Three-spin clusters in a Heisenberg magnet on a graph of six sites and eight bonds

Site i has spin sᵢ and spin vector Sᵢ (ħ = 1). Enclose the lowest eigenvalue E₀ of
  (a) H = S₁·S₂ + 2S₁·S₃ + S₂·S₄ + 2S₂·S₅ + 2S₃·S₅ + 2S₃·S₆ + 2S₄·S₆ + 2S₅·S₆, with all spins 1/2
  (b) H = S₁·S₂ + S₁·S₃ + S₂·S₄ + S₂·S₅ + S₃·S₅ + S₃·S₆ + S₄·S₆ + S₅·S₆, with all spins 1/2
  (c) H = 4S₁·S₂ + 3S₁·S₃ + 4S₂·S₄ + 4S₂·S₅ + 4S₃·S₅ + 5S₃·S₆ + 3S₄·S₆ + 4S₅·S₆, with all spins 1/2

Bounds are rounded outwards (lower ones down, upper ones up). Percentages come from the rounded numbers as printed.

(a) Giving each term its own lowest eigenvalue, E₀ ≥ −21/2. On the doublets of three spins ½, the swaps 2Sᵢ·Sⱼ + ½ act as reflections in mirrors 60° apart. So a cluster with couplings u, v, w has the levels −(u + v + w)/4 ± R/2, with R² = u² + v² + w² − uv − uw − vw, and a quartet at (u + v + w)/4. Split H into these parts:
  (1/3)S₁·S₂ + (2/3)S₁·S₃ has R² = 1/9 + 4/9 − 2/9 = 1/3, minimum −1/4 − √3/6
  (2/3)S₁·S₂ + (4/3)S₂·S₅ has R² = 4/9 + 16/9 − 8/9 = 4/3, minimum −1/2 − √3/3
  (2/3)S₁·S₃ + (1/3)S₃·S₅ has R² = 4/9 + 1/9 − 2/9 = 1/3, minimum −1/4 − √3/6
  (2/3)S₁·S₃ + (1/3)S₃·S₆ has R² = 1/3, minimum −1/4 − √3/6
  S₂·S₄ + 2S₄·S₆ has R² = 1 + 4 − 2 = 3, minimum −3/4 − √3/2
  (2/3)S₂·S₅ + (1/3)S₅·S₆ has R² = 1/3, minimum −1/4 − √3/6
  (5/3)S₃·S₅ + (5/3)S₃·S₆ + (5/3)S₅·S₆ has R² = 25/9 + 25/9 + 25/9 − 25/9 − 25/9 − 25/9 = 0, minimum −5/4
The shared terms add up: 1/3 + 2/3 = 1 for S₁·S₂; 2/3 + 2/3 + 2/3 = 2 for S₁·S₃; 4/3 + 2/3 = 2 for S₂·S₅; 1/3 + 5/3 = 2 for S₃·S₅, S₃·S₆, S₅·S₆. So E₀ ≥ −7/2 − 3√3/2 ≥ −6.0981.

For an upper bound, take 2a + 3b + 2c, where a = (1,2)(3,5)(4,6), b = (1,3)(2,5)(4,6), c = (1,3)(2,4)(5,6) are products of singlets (↑↓ − ↓↑)/√2. Between two of them, Sᵢ·Sⱼ is −3/4 or 3/4 times the overlap if their bonds link i to j in an odd or even number of steps, and otherwise 0. So
  ⟨a|H|a⟩ = (3/4)(−1 − 2 − 2) = −15/4
  ⟨a|b⟩ = 1/2, ⟨a|H|b⟩ = (3/8)(−1 − 2 − 2 − 2 − 2) = −27/8
  ⟨a|c⟩ = 1/4, ⟨a|H|c⟩ = (3/16)(−1 − 2 − 1 − 2 − 2 + 2 − 2 − 2) = −15/8
  ⟨b|H|b⟩ = (3/4)(−2 − 2 − 2) = −9/2
  ⟨b|c⟩ = 1/2, ⟨b|H|c⟩ = (3/8)(−2 − 1 − 2 − 2 − 2) = −27/8
  ⟨c|H|c⟩ = (3/4)(−2 − 1 − 2) = −15/4
and ⟨H⟩ = [4·(−15/4) + 12·(−27/8) + 8·(−15/8) + 9·(−9/2) + 12·(−27/8) + 4·(−15/4)]/[4 + 12·(1/2) + 8·(1/4) + 9 + 12·(1/2) + 4] = −333/62 ≤ −5.3709.

Hence −6.0981 ≤ E₀ ≤ −5.3709, a gap of 14% of the trial energy's depth below the spectrum's mean (at 0). Numerically (uncertified) E₀ ≈ −5.4021, so the lower bound has 96% of the slack.

(b) Term by term, E₀ ≥ −6. Split H into these parts:
  (2/3)S₁·S₂ + S₁·S₃ has R² = 4/9 + 1 − 2/3 = 7/9, minimum −5/12 − √7/6
  (1/3)S₁·S₂ + (1/2)S₂·S₅ has R² = 1/9 + 1/4 − 1/6 = 7/36, minimum −5/24 − √7/12
  (1/3)S₂·S₄ + (1/2)S₂·S₅ has R² = 7/36, minimum −5/24 − √7/12
  (2/3)S₂·S₄ + S₄·S₆ has R² = 7/9, minimum −5/12 − √7/6
  S₃·S₅ + S₃·S₆ + S₅·S₆ has R² = 1 + 1 + 1 − 1 − 1 − 1 = 0, minimum −3/4
Here 2/3 + 1/3 = 1 for S₁·S₂; 1/2 + 1/2 = 1 for S₂·S₅; 1/3 + 2/3 = 1 for S₂·S₄. So E₀ ≥ −2 − √7/2 ≥ −3.3229.

For an upper bound, take a + b + c, where a = (1,2)(3,5)(4,6), b = (1,3)(2,5)(4,6), c = (1,3)(2,4)(5,6). So
  ⟨a|H|a⟩ = (3/4)(−1 − 1 − 1) = −9/4
  ⟨a|b⟩ = 1/2, ⟨a|H|b⟩ = (3/8)(−1 − 1 − 1 − 1 − 1) = −15/8
  ⟨a|c⟩ = 1/4, ⟨a|H|c⟩ = (3/16)(−1 − 1 − 1 − 1 − 1 + 1 − 1 − 1) = −9/8
  ⟨b|H|b⟩ = (3/4)(−1 − 1 − 1) = −9/4
  ⟨b|c⟩ = 1/2, ⟨b|H|c⟩ = (3/8)(−1 − 1 − 1 − 1 − 1) = −15/8
  ⟨c|H|c⟩ = (3/4)(−1 − 1 − 1) = −9/4
and ⟨H⟩ = [−9/4 + 2·(−15/8) + 2·(−9/8) − 9/4 + 2·(−15/8) − 9/4]/[1 + 2·(1/2) + 2·(1/4) + 1 + 2·(1/2) + 1] = −3.

Hence −3.3229 ≤ E₀ ≤ −3, a gap of 11% of the trial energy's depth below the spectrum's mean (at 0). Numerically E₀ ≈ −3.0000, so the lower bound has all of the slack.

(c) Term by term, E₀ ≥ −93/4. Split H into these parts:
  (5/3)S₁·S₂ + (5/3)S₁·S₃ has R² = 25/9 + 25/9 − 25/9 = 25/9, minimum −5/3
  (7/3)S₁·S₂ + 3S₂·S₅ has R² = 49/9 + 9 − 7 = 67/9, minimum −4/3 − √67/6
  (4/3)S₁·S₃ + S₃·S₆ has R² = 16/9 + 1 − 4/3 = 13/9, minimum −7/12 − √13/6
  S₂·S₄ + S₂·S₅ has R² = 1 + 1 − 1 = 1, minimum −1
  3S₂·S₄ + 3S₄·S₆ has R² = 9 + 9 − 9 = 9, minimum −3
  4S₃·S₅ + 4S₃·S₆ + 4S₅·S₆ has R² = 16 + 16 + 16 − 16 − 16 − 16 = 0, minimum −3
Here 5/3 + 7/3 = 4 for S₁·S₂; 5/3 + 4/3 = 3 for S₁·S₃; 3 + 1 = 4 for S₂·S₅; 1 + 4 = 5 for S₃·S₆; 1 + 3 = 4 for S₂·S₄. So E₀ ≥ −127/12 − √13/6 − √67/6 ≥ −12.5485.

For an upper bound, take a + b + c, where a = (1,2)(3,5)(4,6), b = (1,3)(2,5)(4,6), c = (1,3)(2,4)(5,6). So
  ⟨a|H|a⟩ = (3/4)(−4 − 4 − 3) = −33/4
  ⟨a|b⟩ = 1/2, ⟨a|H|b⟩ = (3/8)(−4 − 3 − 4 − 4 − 3) = −27/4
  ⟨a|c⟩ = 1/4, ⟨a|H|c⟩ = (3/16)(−4 − 3 − 4 − 4 − 4 + 5 − 3 − 4) = −63/16
  ⟨b|H|b⟩ = (3/4)(−3 − 4 − 3) = −15/2
  ⟨b|c⟩ = 1/2, ⟨b|H|c⟩ = (3/8)(−3 − 4 − 4 − 3 − 4) = −27/4
  ⟨c|H|c⟩ = (3/4)(−3 − 4 − 4) = −33/4
and ⟨H⟩ = [−33/4 + 2·(−27/4) + 2·(−63/16) − 15/2 + 2·(−27/4) − 33/4]/[1 + 2·(1/2) + 2·(1/4) + 1 + 2·(1/2) + 1] = −471/44 ≤ −10.7045.

Hence −12.5485 ≤ E₀ ≤ −10.7045, a gap of 17% of the trial energy's depth below the spectrum's mean (at 0). Numerically E₀ ≈ −10.7270, so the lower bound has 99% of the slack.